42 bosons on Haldane's sphere at 2l = 12 with V₀ and V₂ repulsion

N = 42 bosons share the 13 orbitals of one Landau level on a sphere, a finite shell with l = 6. That is the value 2l = (1/3) N − 2 of the Read–Rezayi ν = 3 state. With n_m the number of pairs of angular momentum 2l − m (m even), and Haldane's pseudopotentials V_m as coefficients,
H = n₀ + 0.25 n₂.
Bound the ground-state energy E.

Bounds are rounded outwards (lower ones down, upper ones up), and the certificate's constant down. Gaps come from the printed numbers, and the shares of the excess are rounded to sum to 100%.

The 7 numbers n_m ≥ 0 sum to 861. Spread evenly over the pair states they give 286.21, the mean energy of all 3.4×10¹¹ states. The occupations 9 0 0 0 0 0 25 0 0 0 0 0 8 of the L_z orbitals give E ≤ 212.93. An unrestricted condensate (40 ms) gives E ≤ 218.50. Gaps to the best upper bound are given as shares of the 73.28 gained below that mean.

Minimizing ⟨H⟩ over mean n_m, under conditions that every state obeys, bounds E from below. The rank-k density multipole has the square G_k = 42 + 2 Σ R_k(m) n_m ≥ 0, where the 6j symbol in R_k(m) = 13(−1)^m{6 6 12−m; 6 6 k} makes it a polynomial in x = (12 − m)(13 − m)/84 − 1: R₁ = x, R₂ = (84 x² + x − 28)/55.
With G₁ alone, the minimum 56.36 has n₂ ≈ 225.47 and n₄ ≈ 635.53, where R₁ ≈ 0.310, −0.143 and G₁ = 0. Dually, with rounded multipliers, every V_m ≥ 0.0789 + 0.5526 R₁, and Σ R_k n_m ≥ −21, so E ≥ 861·0.0789 − 21·0.5526 ≥ 56.32.
With G₁ and G₂ alone, the minimum 157.19 has n₂ ≈ 628.79, n₄ = 735/38 and n₁₂ ≈ 212.86, where R₂ ≈ −0.357, −0.481, 1.000 and G₁ = G₂ = 0. Dually, again with rounded multipliers, every V_m ≥ 0.2009 + 0.4773 R₁ + 0.2763 R₂, so E ≥ 861·0.2009 − 21·0.7536 ≥ 157.14.
With G₁, …, G₃ alone, the minimum 193.61 has n₀ ≈ 168.39, n₂ ≈ 100.92, n₄ ≈ 460.99 and n₁₂ ≈ 130.71, where R₃ ≈ 0.393, −0.429, 0.188, −1.000 and G₁ = G₂ = G₃ = 0.
With G₁, …, G₅ alone, the minimum 195.07 has n₀ ≈ 157.34, n₂ ≈ 150.94, n₄ ≈ 394.77, n₈ ≈ 2.87 and n₁₀ ≈ 155.08, where R₅ ≈ 0.092, 0.334, −0.178, 0.443, −0.110 and G₁ = G₂ = G₃ = G₅ = 0.
Each row gives the bound, and the multipole that its minimum violates most, both from unrounded n_m.
conditions | E ≥ | gap | worst multipole | time
G_k, k ≤ 1 | 56.36 | 214% | G₂ = −730 | <1 ms
G_k, k ≤ 2 | 157.19 | 76% | G₃ = −915 | <1 ms
G_k, k ≤ 3 | 193.61 | 26% | G₅ = −285 | <1 ms
G_k, k ≤ 4 | 193.61 | 26% | G₅ = −285 | <1 ms
G_k, k ≤ 5 | 195.07 | 24% | G₆ = −130 | <1 ms
G_k, k ≤ 6 | 196.07 | 23% | all ≥ 0 | <1 ms

A rounded certificate for the full linear program subtracts
0.2675 G₁ + 0.195 G₂ + 0.051 G₃ + 0.0111 G₅ + 0.0077 G₆
from H, leaving the constant −22.35660 and pair energies ≥ 0.25363. So E ≥ 861·0.25363 − 22.35660 ≥ 196.01. The best trial state's excess of 16.92 over that sits, by unrounded values, in G₁ (45%), G₂ (30%), G₃ (11%), n₆ (7%) and G₆ (4%), with the other 3% in smaller terms. The unrounded certificate, which isn't printed, proves the stronger 196.07.

In all, 196.07 ≤ E ≤ 212.93, with the lower bound from the unrounded certificate.

The mean n_m at each optimum, and the structure factor from all the unrounded n_m (uncertified):
m | x | spread evenly | linear program | best trial
0 | 0.86 | 236.54 | 154.00 | 164.55
2 | 0.31 | 198.69 | 168.29 | 193.49
4 | −0.14 | 160.85 | 365.47 | 285.16
6 | −0.50 | 123.00 | 0 | 67.63
8 | −0.76 | 85.15 | 70.11 | 51.83
10 | −0.93 | 47.31 | 51.17 | 64.18
12 | −1.00 | 9.46 | 51.95 | 34.15
G_k/42 for k = 1, …, 12, linear program: 0, 0, 0, 10.50, 0, 0, 2.77, 11.02, 4.19, 4.72, 0.62, 5.74.
Best trial: 0.67, 0.61, 0.85, 8.06, 0.96, 2.26, 3.68, 7.22, 5.07, 4.53, 1.60, 5.20.

Adding ⟨H⟩ ≤ 212.93 and extremizing each quantity proves that every ground state has 120.62 ≤ ⟨n₀⟩ ≤ 190.51, 89.69 ≤ ⟨n₂⟩ ≤ 352.68, ⟨G₄⟩ ≤ 458.47 and G₁ ≤ 63.1. As L(L + 1) = 42 G₁, its angular momentum is L ≤ 50, out of a possible 252.